Temple and Schur bounds for Cu₅ as a centred tetrahedron

All 5 sites are Cu²⁺ (s = 1/2). H = Σ J Sᵢ·Sⱼ over 10 bonds (model values, cm⁻¹):
J = 20 on 1–2, 1–3, 1–4, 2–3, 3–4
J = 15 on 2–4
J = −12 on 2–5
J = −10 on 3–5, 4–5
J = −8 on 1–5
Bound E(S), the lowest energy of total spin S, and find the ground state's spin.

Bounds are rounded outwards (lower ones down, upper ones up), and the terms of Schur's sum are rounded up. Errors and differences come from the printed numbers.

With S(…) summing spins, H is H₀ = 15 S₂·S₄ + 20 S₁·S(2,4) + 20 S(1,2,4)·S₃ − 10 S(1,2,3,4)·S₅ plus V = 2 S₁·S₅ − 2 S₂·S₅. If S(2,4), S(1,2,4) and S(1,2,3,4) have spins a, b and c, H₀ has Kambe's levels ε = −2.5 a(a+1) + 15 c(c+1) − 5 S(S+1) − 22.5. Piece by piece,
  2 S₁·S₅ ≥ −2×(1/2)×(1/2 + 1) = −1.5
  −2 S₂·S₅ ≥ −2×(1/2)×(1/2) = −0.5
So V ≥ −1.5 − 0.5 = −2.

By Weyl, a sector's nth level is at least its nth ε − 2; ρ is this bound for n = 2. Its first Kambe state has ⟨H⟩ = η ≥ E, where each bond of V adds J × projection factors × the dot product of the groups it joins. V's squared elements w to other states follow from 6j symbols, and only nonzero ones are listed. Temple gives E ≥ η − Σw/(ρ − η) if η < ρ. The Schur complement gives E ≥ L if L < ρ and Σ w/(ε − 2 − L) ≤ η − L.

S = 1/2, 5 multiplets: (a, b, c) = (1, 1/2, 0) at ε = −31.25, (0, 1/2, 0) at −26.25, (1, 1/2, 1) at −1.25, (1, 3/2, 1) at −1.25, …
  η = −31.25 + 0 + 0 = −31.25, and ρ = −28.25.
  To (1, 1/2, 1) at −1.25: w = (2 + 2×2)²×1/48 = 0.75
  To (1, 3/2, 1) at −1.25: w = (2×2 + 2)²×1/24 = 1.5
  To (0, 1/2, 1) at 3.75: w = 2²×1/16 = 0.25
  Temple: E ≥ −31.25 − 2.5/3 ≥ −32.0834.
  Schur: L = −31.3377 works, as 0.75/28.0877 + 1.5/28.0877 + 0.25/33.0877 ≤ 0.02671 + 0.05341 + 0.00756 = 0.08768 ≤ 0.0877.

S = 3/2, 4 multiplets: (a, b, c) = (1, 1/2, 1) at ε = −16.25, (1, 3/2, 1) at −16.25, (0, 1/2, 1) at −11.25, (1, 3/2, 2) at 43.75.
  η = −16.25 + 2×(−1/6)×(1/2) − 2×(1/3)×(1/2) = −16.75. The lowest ε is degenerate, so Weyl's E ≥ −18.25 stands.

Diagonalization certifies −31.33217 ≤ E(1/2) ≤ −31.33216. Errors from that upper end, relative to η − E ≈ −31.25 + 31.33216 = 0.08216, with Schur and Ritz keeping the lowest Kambe states exactly:
  Weyl: ≥ −33.25 (2334%)
  Temple: ≥ −32.0834 (914%)
  1 state: ≥ −31.3377 (6.7%), ≤ −31.25 (100%)
  2 states: ≥ −31.3379 (7.0%), ≤ −31.2500 (100%)
  4 states: ≥ −31.33237 (0.26%), ≤ −31.3256 (8.0%)
Schur's bound holds at every size, but need not rise with it.

For other spins Weyl gives E(5/2) ≥ 16.75 from (1, 3/2, 2). So S = 1/2 is lowest, by between −18.25 + 31.33216 = 13.08216 and −16.75 + 31.33217 = 14.58217 cm⁻¹.